Weighted Anderson clusters for the spin-(1, ½) Heisenberg chain with three-site exchange

Each cell n ∈ ℤ has spins aₙ and bₙ of lengths 1 and ½ (ħ = 1), and

H = Σₙ [aₙ·bₙ + bₙ·aₙ₊₁ − 0.25 {bₙ·aₙ₊₁, aₙ₊₁·bₙ₊₁}],

where braces are an anticommutator. Bound the ground-state energy per cell, e, by sharing each coupling among its copies in a finite cluster, equally and then optimally.

Gaps come from the printed, rounded bounds.

If the translates of K add up to H, then e is at least K's lowest level. All bounds are verified and rounded outwards. On the consecutive sites b₁, a₂, b₂, equal shares give

K = a₂·b₂ + b₁·a₂ − (1/4) {b₁·a₂, a₂·b₂}.

The sectors of K begin at −2.5 for total spin 0 (1 multiplet), −0.875 for 1 (2) and 0.875 for 2 (1). So e ≥ −2.5.

On the consecutive sites a₁, b₁, a₂, b₂ (written a₁…b₂), equal shares give

K = (1/2) (a₁·b₁ + a₂·b₂) + b₁·a₂ − (1/4) {b₁·a₂, a₂·b₂}.

For total spin 1, with a₁ + b₁ and a₁ + b₁ + a₂ of lengths (½, ½), (3/2, ½), (½, 3/2) or (3/2, 3/2), the matrix is [[−1/18, 23√2/72, 11√2/72, −√10/18], [23√2/72, −53/72, −7/36, 19√5/72], [11√2/72, −7/36, −83/72, 31√5/72], [−√10/18, 19√5/72, 31√5/72, −11/36]]. The sectors of K begin at −0.875 for total spin 0 (2 multiplets), −2.075 for 1 (4), −0.858 for 2 (3) and 0.875 for 3 (1). The lowest is a root of 512λ⁴ + 1152λ³ − 24λ² − 414λ + 45. So e ≥ −2.075.

The lowest multiplet has ⟨a₁·b₁⟩ = −0.31 and ⟨a₂·b₂⟩ = −0.99. To first order, moving part of a positive coupling to a copy with a higher mean raises the level. Optimizing and rounding gives

K = 1.25 a₁·b₁ − 0.25 a₂·b₂ + b₁·a₂ − 0.25 {b₁·a₂, a₂·b₂}.

For total spin 1, with a₁ + b₁ and a₁ + b₁ + a₂ of lengths (½, ½), (3/2, ½), (½, 3/2) or (3/2, 3/2), the matrix is [[−19/18, 23√2/72, −7√2/72, −√10/18], [23√2/72, −17/72, −7/36, √5/72], [−7√2/72, −7/36, −23/18, 31√5/72], [−√10/18, √5/72, 31√5/72, 23/72]]. The sectors of K begin at −0.875 for total spin 0, −1.754 for 1, −1.693 for 2 and 0.875 for 3. So e ≥ −1.754. This cluster's −1.751 in the table below uses the shares before rounding.

Matrix-product states of bond dimension χ give e ≤ −1.687 (χ = 2), −1.6928 (χ = 4) and −1.6930 (χ = 8 to 48). For 10 of the 16 clusters tried, picked by their results, the table has the lower bound with equal shares, that level's total spin, and the bound with optimized shares. A gap is the distance to −1.6930 as a fraction of |e| ≈ 1.6930.

cluster | spins | states | equal shares | total spin | gap | optimized | gap | time
b₁a₂b₂ | 3 | 12 | −2.5 | 0 | 48% | −2.5 | 48% | 0.01 s
a₁…b₂ | 4 | 36 | −2.075 | 1 | 23% | −1.751 | 3.4% | 0.02 s
a₁…a₃ | 5 | 108 | −1.775 | 2 | 4.8% | −1.731 | 2.2% | 0.02 s
a₁…b₃ | 6 | 216 | −1.867 | 3/2 | 10% | −1.719 | 1.5% | 0.07 s
a₁…a₄ | 7 | 648 | −1.727 | 5/2 | 2.0% | −1.711 | 1.1% | 0.1 s
a₁…b₄ | 8 | 1296 | −1.811 | 2 | 7.0% | −1.708 | 0.89% | 0.4 s
b₁…b₅ | 9 | 2592 | −1.856 | 3/2 | 9.6% | −1.705 | 0.71% | 0.9 s
a₁…a₅ | 9 | 3888 | −1.716 | 3 | 1.4% | −1.704 | 0.65% | 1 s
a₁…b₅ | 10 | 7776 | −1.782 | 5/2 | 5.3% | −1.7017 | 0.51% | 4 s
b₁…b₆ | 11 | 15552 | −1.823 | 2 | 7.7% | −1.7004 | 0.44% | 5 s

So −1.7004 ≤ e ≤ −1.6930. The lower bound comes from the row b₁…b₆, by a separate certificate that is not printed. Optimized, a₁…a₄ already beats the −1.716 of nine spins with equal shares. On b₁…b₅ optimizing gains 0.151. With the rest kept equal, reweighting aₙ·bₙ and bₙ·aₙ₊₁ alone recovers 99% of the unrounded gain; {bₙ·aₙ₊₁, aₙ₊₁·bₙ₊₁} alone, 16% (separate gains need not add up).

On b₁…b₆, the rounded shares below, listed from left to right, prove e ≥ −1.7015. This cluster's −1.7004 in the table above uses the shares before rounding. At the optimum, some state of the lowest level gives all copies of a term one mean. The means are uncertified.

term | copies' means at equal shares | new shares | common mean at the optimum | trial state
aₙ·bₙ | −0.76, −0.72, −0.73, −0.65, −0.99 | 0.14, 0.38, 0.38, 0.12, −0.02 | −0.727 | −0.724
bₙ·aₙ₊₁ | −0.99, −0.65, −0.73, −0.72, −0.76 | −0.02, 0.12, 0.38, 0.38, 0.14 | −0.727 | −0.724
{bₙ·aₙ₊₁, aₙ₊₁·bₙ₊₁} | 1.46, 0.89, 0.99, 0.89, 1.46 | −0.02, −0.07, −0.07, −0.07, −0.02 | 0.983 | 0.982

Periodic rings have the uncertified energies per cell −1.6947 for 4 cells (inside [−1.7004, −1.6930]), −1.6934 for 5 (inside) and −1.6932 for 6 (inside).

With coupling J on {bₙ·aₙ₊₁, aₙ₊₁·bₙ₊₁}, the cluster a₁…b₂ has these rounded best shares. The upper bounds use χ ≤ 16.

J | equal-share bound | shares of aₙ·bₙ | e ≥ | e ≤
−0.125 | −1.844 | 1.1, −0.1 | −1.624 | −1.571
−0.375 | −2.313 | 1.4, −0.4 | −1.890 | −1.816
−0.5 | −2.554 | 1.5, −0.5 | −2.037 | −1.942
−0.75 | −3.042 | 1.75, −0.75 | −2.338 | −2.199